Frustrating spins 1/2 on an 8-site fragment of the face-centred cubic lattice

All 8 sites have spin s = 1/2. H = Σ J Sᵢ·Sⱼ over 13 bonds:
J = 1 on 1–4, 2–6, 3–6, 4–6, 5–6, 5–8, 6–7
J = x on 2–3, 2–5, 3–4, 3–5, 3–7, 4–7
As x rises from 0, bound the first point x* at which the ground state's total spin changes.

Bounds are rounded outwards (lower ones down, upper ones up), and the intercepts and slopes of the states' lines are rounded up. Percentages come from the printed bounds.

Write H = A + xB. For x ≤ 0, Lieb–Mattis applies to the sublattices {1,6,8} and {2,3,4,5,7}, of spins 3×1/2 = 3/2 and 5×1/2 = 5/2, so S = 1. Let E be the lowest energy with S = 1, and F that of the other 4 sectors. Certified diagonalization (<0.1 s) gives, at x = 0:
S | multiplets | energy ≥ | slope ⟨B⟩ ≤
0 | 14 | −2.475 | −0.883
1 | 28 | −2.941 | 1.015
2 | 20 | −2.201 | 1.225
3 | 7 | −1.301 | 1.495
4 | 1 | 1.749 | 1.501

Split B into solvable pieces, with S(…) summing spins:
  0.5 S(2,3,5)² ≥ 0.5×(1/2)×(3/2) = 0.375; likewise S(3,4,7)²
Subtract the squares' s(s+1) terms, 3×0.75 = 2.25. So B ≥ 2×0.375 − 2.25 = −1.5. By Weyl, F ≥ −2.475 − 1.5x while E's state at x = 0 gives E ≤ −2.94 + 1.015x, so x* ≥ 0.465/2.515 ≥ 0.184.

E and F are concave, so they lie above their chords and below their states' lines ⟨A⟩ + x⟨B⟩. The spin holds while one of E's lines is under F's chords, and has changed once one of F's lines is under E's chords. A coarse scan first finds the spin changed at x = 0.5, so start there.
x = 0.5: E ≥ −2.646 with line −2.594 − 0.102x, and F ≥ −2.951 (S = 0) with line −2.448 − 1.002x.
  −2.94 + 1.015x minus F's chord is −0.465 at 0 and 0.5185 at 0.5, so x* ≥ 0.5×0.465/0.9835 ≥ 0.236.
  −2.448 − 1.002x minus E's chord is 0.493 at 0 and −0.303 at 0.5, so x* ≤ 0.5×0.493/0.796 ≤ 0.310.
x = 0.27: E ≥ −2.714 with line −2.879 + 0.615x, and F ≥ −2.725 (S = 0) with line −2.465 − 0.958x.
  −2.879 + 0.615x minus F's chord is −0.404 at 0 and 0.01205 at 0.27, so x* ≥ 0.27×0.404/0.41605 ≥ 0.2621.
  −2.465 − 0.958x minus E's chord is 0.476 at 0 and −0.00966 at 0.27, so x* ≤ 0.27×0.476/0.48566 ≤ 0.2647.
x = 0.263: E ≥ −2.7179 with line −2.8834 + 0.6295x, and F ≥ −2.7176 (S = 0) with line −2.4657 − 0.9573x.
  [0, 0.263] is safe: at worst, at 0.263, −2.7178 < −2.7176.
  −2.8834 + 0.6295x minus F's chord is −0.0002415 at 0.263 and 0.011565 at 0.27, so x* ≥ 0.263 + 0.007×0.0002415/0.0118065 ≥ 0.2631.
  −2.4657 − 0.9573x minus E's chord is 0.0004301 at 0.263 and −0.010171 at 0.27, so x* ≤ 0.263 + 0.007×0.0004301/0.0106011 ≤ 0.2633.

So 0.2631 ≤ x* ≤ 0.2633. The width is 0.076% of the lower end, and Weyl's bound reached 70% of that end. To first order in x, S = 0 would cross at (−2.475 + 2.941)/(1.015 + 0.883) ≈ 0.246. Classical spins start to cant near 0.200. Further diagonalization finds a ground state with S = 0 at x = 0.264, 0.5, 1, 1.5, 2, 3, 5 and 10.